Inner projections for two anyons with statistics parameter 1/3 in a trap, with inverse-quartic repulsion

Two anyons in a plane gain the phase exp(iπα), α = 1/3, on exchange, and their wavefunction vanishes at contact. They have H = ½(p₁² + p₂² + r₁² + r₂²) + V in oscillator units, with V = 2/r⁴ at distance r. E is the lowest level with relative angular momentum α and an unexcited centre of mass.

Bounds are rounded outwards (lower ones down, upper ones up). Gaps come from the printed numbers.

Write the state as f(r) times the free r^(1/3) exp(−r²/4). On f, H = 7/3 + K + V, and means ⟨…⟩ have the weight r^(5/3) exp(−r²/2). Here Krᵏ = k rᵏ − k(k + 2/3) rᵏ⁻², so Kr = −(5/3)/r + r and Kr² = −16/3 + 2r². Its levels are 0, 2, 4, … ⟨Krᵏ⟩ = 0 and ⟨r⟩ = μ = √2 Γ(11/6)/Γ(4/3) ≈ 1.489719 give ⟨r⁻¹⟩ = (3/5)μ, ⟨r²⟩ = 8/3, ⟨r³⟩ = (11/3)μ, ⟨r⁴⟩ = 112/9, ⟨r⁵⟩ = (187/9)μ, ⟨r⁶⟩ = 2240/27, ⟨r⁷⟩ = (4301/27)μ and ⟨r⁸⟩ = 58240/81.

Schwarz's inequality gives V ≥ |g⟩⟨g|/⟨g²/V⟩ for any g. Choosing g = (K − ε)f makes this weaker repulsion solvable: it lifts as many of K's levels above ε as the quadratic form G = ⟨fg⟩ + ⟨g²/V⟩ has negative directions. Try f = 1, with Kf = 0 and 1/V = r⁴/2:
⟨r⁴f²⟩ = ⟨r⁴⟩ = 112/9.
So G = (56/9)ε² − ε, negative from 0 to 0.161. Hence E − 7/3 ≥ 0.160.

At ε = 0.848, one level must be lifted:
f = 1 − 3r + 0.12r²
g = 5/r − 1.488 − 0.456r + 0.13824r²
⟨fg⟩ ≈ ⟨5/r − 16.488 + 4.608r + 1.32768r² − 0.46944r³ + 0.0165888r⁴⟩ ≈ −3.9715
⟨g²/V⟩ ≈ ⟨12.5r² − 7.44r³ − 1.172928r⁴ + 1.369728r⁵ − 0.1017331r⁶ − 0.06303744r⁷ + 0.009555149r⁸⟩ ≈ 3.9656.
G ≈ −0.0059 < 0, so E − 7/3 ≥ 0.848. Bazley's projection on 1, 2, 4, 8 and 16 of K's eigenfunctions gives 0.160, 0.346, 0.632, 0.825 and 0.8687.

Building f from the first n of 1, r, r², …, with Rayleigh–Ritz in r, r², r³, …, encloses E − 7/3. Gaps are relative to V's shift of this level, about 0.873.
n | lower | upper | gap | time
2 | 0.75 | 1.00 | 29% | 7 ms
3 | 0.848 | 0.901 | 6.1% | 9 ms
4 | 0.850 | 0.884 | 3.9% | 10 ms
6 | 0.859 | 0.882 | 2.6% | 20 ms
8 | 0.8698 | 0.8752 | 0.62% | 30 ms
12 | 0.87205 | 0.87287 | 0.094% | 60 ms
16 | 0.87244 | 0.87265 | 0.024% | 0.11 s
24 | 0.872541 | 0.872558 | 0.0019% | 0.22 s
So 3.205874 ≤ E ≤ 3.205892.